A three-state model of the dipole moment μ_z of iminoborane, bounded by hand

Iminoborane, HBNH, is linear, in the order H–B–N–H′ along z. It has B–H = 1.18 Å, B–N = 1.24 Å and N–H′ = 1.00 Å. Take the Coulomb Hamiltonian Ĥ of 8 electrons (6 more are frozen) in 8 orbitals: 4σ² 5σ² 1π⁴ of Hartree–Fock (RHF) in cc-pVDZ, and the lowest 4 of the 5 virtual combinations closest to the STO-3G space. A is the dipole moment μ_z, Σqz over all charges q, about the centre of nuclear charge (in D).

Keep only the RHF determinant Φ and the normalized parts 1π² → 2π² of ĤΦ and 1π → 2π of AΦ. In that order, rounding defines a finite model. With rows separated by semicolons, the energy above Φ's, in 0.01 Eh, is
H = [0, 24, 0; 24, 129, 22; 0, 22, 69],
and A = −0.114 + 0.1B, with
B = [0, 0, 51; 0, 64, 62; 51, 62, 32].
Enclose ⟨B⟩ in the lowest eigenvector ψ of H, whose eigenvalue is E₀. Bounds are rounded outwards.

The bounds on s² and 2sΔ, and the second proof's energy U, are rounded up before they are used. Widths and the percentage come from the printed numbers.

Without its first row and column, H has Gershgorin discs that start at 129 − 22 = 107 and 69 − 22 = 47. By interlacing, its second eigenvalue is at least β = 47. The discs of B give −81 ≤ B ≤ 145. A trial vector with mean energy U and variance σ² is within an angle of ψ whose sine s obeys s² ≤ σ²/(σ² + (β − U)²). If B has mean b and variance Δ² in it, splitting ψ along and across it gives b − 2sΔ − s²(b + 81) ≤ ⟨B⟩ ≤ b + 2sΔ + s²(145 − b).

Φ itself has U = b = 0, σ² = 24² = 576 and Δ² = 51² = 2601. So s² ≤ 576/(576 + 47²) ≈ 0.207, 2sΔ ≤ 46.5, and ⟨B⟩ lies in [−64, 77].

First-order perturbation theory gives (1, −24/129, 0/69), and 20 times that rounds to v = (20, −4, 0). Then v·v = 416, Hv = (−96, −36, −88) and Bv = (0, −256, 772), so U = −1776/416 ≈ −4.2692, σ² = 18256/416 − U² ≈ 25.658, b = 1024/416 ≈ 2.462 and Δ² = 661520/416 − b² ≈ 1584. So s² ≤ 25.658/(25.658 + 51.269²) ≈ 0.00967, 2sΔ ≤ 7.83, and ⟨B⟩ lies in [−7, 12].

Correcting each entry but the first by its residual over H_ii − U gives (20, −4 + 53.1/133.3, 88/73.3), and 5 times that rounds to v = (100, −18, 6). Then v·v = 10360, Hv = (−432, 210, 18) and Bv = (306, −780, 4176), so U = −46872/10360 ≈ −4.52432, σ² = 231048/10360 − U² ≈ 1.8324, b = 69696/10360 ≈ 6.727 and Δ² = 18141012/10360 − b² ≈ 1706. So s² ≤ 1.8324/(1.8324 + 51.524²) ≈ 0.000690, 2sΔ ≤ 2.17, and ⟨B⟩ lies in [4.4, 9.0].

Correcting each entry but the first by its residual over H_ii − U gives (100, −18 − 128.6/133.5, 6 − 45.1/73.5), and 5 times that rounds to v = (500, −95, 27). Then v·v = 259754, Hv = (−2280, 339, −227) and Bv = (1377, −4406, 20474), so U = −1178334/259754 ≈ −4.5363459, σ² = 5364850/259754 − U² ≈ 0.075146, b = 1659868/259754 ≈ 6.390 and Δ² = 440493641/259754 − b² ≈ 1655. So s² ≤ 0.075146/(0.075146 + 51.536²) ≈ 2.83×10⁻⁵, 2sΔ ≤ 0.433, and ⟨B⟩ lies in [5.95, 6.83].

A second proof needs no gap. If H + λB − L is positive, its mean in ψ gives λ⟨B⟩ ≥ L − E₀ ≥ L − U, with U = −4.53634 from the last v. Each L is just under the lowest eigenvalue of H + λB, found numerically, at the best of 12 round λ of each sign. For λ = 0.005 and L = −4.50477 that matrix is [4.50477, 24, 0.255; 24, 133.82477, 22.31; 0.255, 22.31, 73.66477]. Eliminating from the last row up, exactly but shown rounded, leaves [4.503887, 23.922771; 23.922771, 127.067997], and finally 4.503887 − 23.922771²/127.067997 ≈ 8×10⁻⁶. All pivots are positive, so ⟨B⟩ ≥ (−4.50477 + 4.53634)/0.005 = 6.314.

For λ = −0.005 and L = −4.57053 that matrix is [4.57053, 24, −0.255; 24, 133.25053, 21.69; −0.255, 21.69, 73.41053]. Eliminating from the last row up, exactly but shown rounded, leaves [4.569644, 24.075343; 24.075343, 126.841966], and finally 4.569644 − 24.075343²/126.841966 ≈ 4×10⁻⁶. All pivots are positive, so ⟨B⟩ ≤ (−4.57053 + 4.53634)/(−0.005) = 6.838.

The second proof's interval is 1.7 times narrower than the first proof's best. Together they put ⟨B⟩ in [6.314, 6.83], and this model's ⟨A⟩ in [0.5174, 0.569] D. Diagonalization (uncertified) gives E₀ = −4.53703, a second eigenvalue of 62.6 against β = 47, and ⟨B⟩ = 6.576, of whose size the width is 7.8%. With all ¹A₁ states of these orbitals, ⟨A⟩ would be 0.35; the bounds cover neither the truncation nor the rounding.